Ising model on the Kekulé-distorted honeycomb lattice, with J₁, J₂, J₃, J₄ and h

The infinite Kekulé-distorted honeycomb lattice has sites (0,−2), (2,−2), (−2,0), (2,0), (−2,2), (0,2), repeated with periods (7,0) and (0,7), with metric R² = x² + xy + y². Each site has a spin σ = ±1, and H = Σ J σᵢσⱼ − Σ h σᵢ, counting each pair once, with couplings labelled by symmetry class.

class | R² | example | pairs per site
1 | 4 | (2,0) to (0,2) | 1
2 | 9 | (2,0) to (5,0) | 1/2
3 | 12 | (−2,0) to (0,2) | 1
4 | 16 | (−2,0) to (2,0) | 1/2

Bound the ground-state energy per site, E₀, for (J₁, J₂, J₃, J₄, h) = (−5, −2, 2, 2, 1), (5, −2, −1, 1, 10), (10, 5, 5, −4, 2) and (−4, 3, −2, −2, 1).

With spatial averages M = ⟨σ⟩ and C = ⟨σᵢσⱼ⟩, the energy per site is E = J₁C₁ + (1/2)J₂C₂ + J₃C₃ + (1/2)J₄C₄ − hM. An inequality that holds in every state of a small cluster can be averaged over all the cluster's symmetry images. That makes it a linear constraint on these moments in any configuration, periodic or not. Below, a, b, c, … are the values on a cluster's sites, in order, and brackets give the classes of their pairs. Each step adds a constraint that the last optimum violates, and minimizes E again. The steps were picked from a wider search, with the final certificate known.

For (−5, −2, 2, 2, 1), E = −M − 5C₁ − C₂ + 2C₃ + C₄. Term by term, E ≥ −10 at the moments (M, C₁, C₂, C₃, C₄) = (1, 1, 1, −1, −1).
On the pair a (−2,0), b (2,0) [in class 4], L₁ = ⟨(1−a)(1−b)⟩ = 1 − 2M + C₄ ≥ 0. It was −2 at the last optimum; now linear programming gives E ≥ −9 at (0, 1, 1, −1, −1).
On the triangle a (2,0), b (−2,2), c (0,2) [ac, bc in class 1; ab in 3], ⟨(a+b−c)²⟩ = 3 − 4C₁ + 2C₃ ≥ 1, as the sum is odd, so L₂ = 1 − 2C₁ + C₃ ≥ 0. It was −2; now E ≥ −5 at (0, 1, 1, 1, −1).
On (−2,0), (2,0), (0,2) [bc in 1; ac in 3; ab in 4], (a+b−c)² ≥ 1 gives L₃ = 1 − C₁ − C₃ + C₄ ≥ 0. It was −2; now E ≥ −13/3 at (0, 1/3, 1, −1/3, −1).
The certificate is E + 13/3 = (1/2)L₁ + (7/3)L₂ + (1/3)L₃ + (1 − C₂) + (1/6)(1 + C₄), in which no term is negative. From above, a search of periodic cells suggests σ = −1 only at (2,0), (5,0), (−2,2), (0,2), (5,2), (7,2), (−5,5), (0,5), (2,5), (7,5), (2,7), (5,7), with periods (14,0), (0,14) (24-site cell). Per cell 8 of 24, 0 of 12, 16 of 24 and 12 of 12 pairs are antiparallel, which matches the optimum, so E₀ = −13/3.
Relative to the ordering energy (a uniformly random configuration’s energy minus this one’s), 13/3, the gap went 131%, 108%, 15%, 0, and dropping one constraint reopens it to 23% (L₁), 108% (L₂) or 15% (L₃). For general couplings the multipliers are h/2 on L₁, (J₃ − J₁)/3 on L₂, (−J₁ − 2J₃)/3 on L₃, −J₂/2 on (1 − C₂) and (2J₁ + 4J₃ + 3J₄ − 3h)/6 on (1 + C₄). Varying h alone, the proof holds for 0 ≤ h ≤ 4/3. Above 4/3 the structure is beaten by σ = +1 everywhere, with moments (1, 1, 1, 1, 1).

For (5, −2, −1, 1, 10), E = −10M + 5C₁ − C₂ − C₃ + (1/2)C₄. With L₁ to L₃, E ≥ −33/2 at (1, −1, 1, 1, 1).
On (2,0), (0,2) [in class 1], L₄ = ⟨(1−a)(1−b)⟩ = 1 − 2M + C₁ ≥ 0. It was −2; now E ≥ −15/2 at (0, −1, 1, 1, −1).
On a (5,2), b (2,5), c (0,5), d (0,2), e (2,0), f (5,0) [bc, de, fa in 1; ab, cd, ef in 2], one of a = b, b ≠ c, c = d, d ≠ e, e = f, f ≠ a must fail. Their failure rates obey 3(1 − C₂)/2 + 3(1 + C₁)/2 ≥ 1, or L₅ = 4 + 3C₁ − 3C₂ ≥ 0. It was −2; now E ≥ −43/6 at (1/3, −1/3, 1, 1, −1/3).
The certificate is E + 43/6 = (1/2)L₁ + (9/2)L₄ + (1/6)L₅ + (1/2)(1 − C₂) + (1 − C₃). Take σ = −1 only where x − y ≡ 0 mod 3 (18-site cell). Per cell 12 of 18, 0 of 9, 0 of 18 and 6 of 9 pairs are antiparallel, which matches the optimum, so E₀ = −43/6.
Relative to the ordering energy, 43/6, the gap went 130%, 4.7%, 0, and dropping one constraint reopens it to 121% (L₄) or 4.7% (L₅). Dropping just L₁ costs nothing. For general couplings the multipliers are J₄/2 on L₁, (h − J₄)/2 on L₄, (2J₁ + J₄ − h)/6 on L₅, (h − 2J₁ − J₂ − J₄)/2 on (1 − C₂) and −J₃ on (1 − C₃). Varying J₃ alone, the proof holds for J₃ ≤ 0. Above 0 the structure is beaten by σ = −1 only where 2x + y ≡ 2, 5 mod 14 (12-site cell), with moments (1/3, −1/3, 1, 1/3, −1/3).

For (10, 5, 5, −4, 2), E = −2M + 10C₁ + (5/2)C₂ + 5C₃ − 2C₄. With L₁ to L₅, E ≥ −39/2 at (0, −1, −1, −1, 1).
On the sites of L₂, (a+b+c)² ≥ 1 gives L₆ = 1 + 2C₁ + C₃ ≥ 0. It was −2; now E ≥ −21/2 at (1/2, 0, −1, −1, 1).
On (2,0), (5,0) [in class 2], L₇ = ⟨(1−a)(1−b)⟩ = 1 − 2M + C₂ ≥ 0. It was −1; now E ≥ −19/2 at (0, −1, −1, 1, 1).
The certificate is E + 19/2 = 5L₆ + L₇ + (3/2)(1 + C₂) + 2(1 − C₄). Take σ = −1 only at (−2,−5), (5,−5), (0,−2), (7,−2), (−2,0), (2,0), (0,2), (7,2), (−5,5), (2,5), (−5,7), (5,7), with periods (14,0), (0,14) (24-site cell). Per cell 16 of 24, 12 of 12, 16 of 24 and 0 of 12 pairs are antiparallel, and the moments are (0, −1/3, −1, −1/3, 1), so E₀ = −19/2.
Relative to the ordering energy, 19/2, the gap went 105%, 11%, 0, and dropping one constraint reopens it to 105% (L₆) or 11% (L₇). The simpler choice of σ = −1 only where 2x − y ≡ 1, 2, 12, 13 mod 14 (12-site cell) has moments (1/3, −1/3, −1/3, −1/3, 1), so the certificate's nonzero term is 1 + C₂ = 2/3, and it lies (3/2)·(2/3) = 1 above the lower bound.

For (−4, 3, −2, −2, 1), E = −M − 4C₁ + (3/2)C₂ − 2C₃ − C₄. With L₁ to L₇, E ≥ −17/2 at (0, 1, −1, 1, 1).
On a (5,2), b (5,0), c (2,0), d (0,2), e (0,5), f (2,5) [ab, cd, ef in 1; bc, de, fa in 2], one of a = b, b ≠ c, c = d, d ≠ e, e = f, f ≠ a must fail. Their failure rates obey 3(1 − C₁)/2 + 3(1 + C₂)/2 ≥ 1, or L₈ = 4 − 3C₁ + 3C₂ ≥ 0. It was −2; now E ≥ −47/6 at (1/3, 1, −1/3, 1, 1).
The certificate is E + 47/6 = (1/2)L₇ + (1/3)L₈ + 3(1 − C₁) + 2(1 − C₃) + (1 − C₄). Take σ = −1 only where x − y ≡ 2, 4, 17, 19 mod 21 (18-site cell). Per cell 0 of 18, 6 of 9, 0 of 18 and 0 of 9 pairs are antiparallel, which matches the optimum, so E₀ = −47/6.
Relative to the ordering energy, 47/6, the gap went 8.5%, 0, and dropping one constraint reopens it to 8.5% (L₇) or 8.5% (L₈). As M = 1/3 − (1/2)L₇ + (1/6)L₈ − (1/2)(1 − C₁), any configuration within ε of E₀ has 1/3 − ε ≤ M ≤ 1/3 + (1/2)ε.

The searches whose results were kept took 0.02 s, with candidate clusters and inequalities already listed.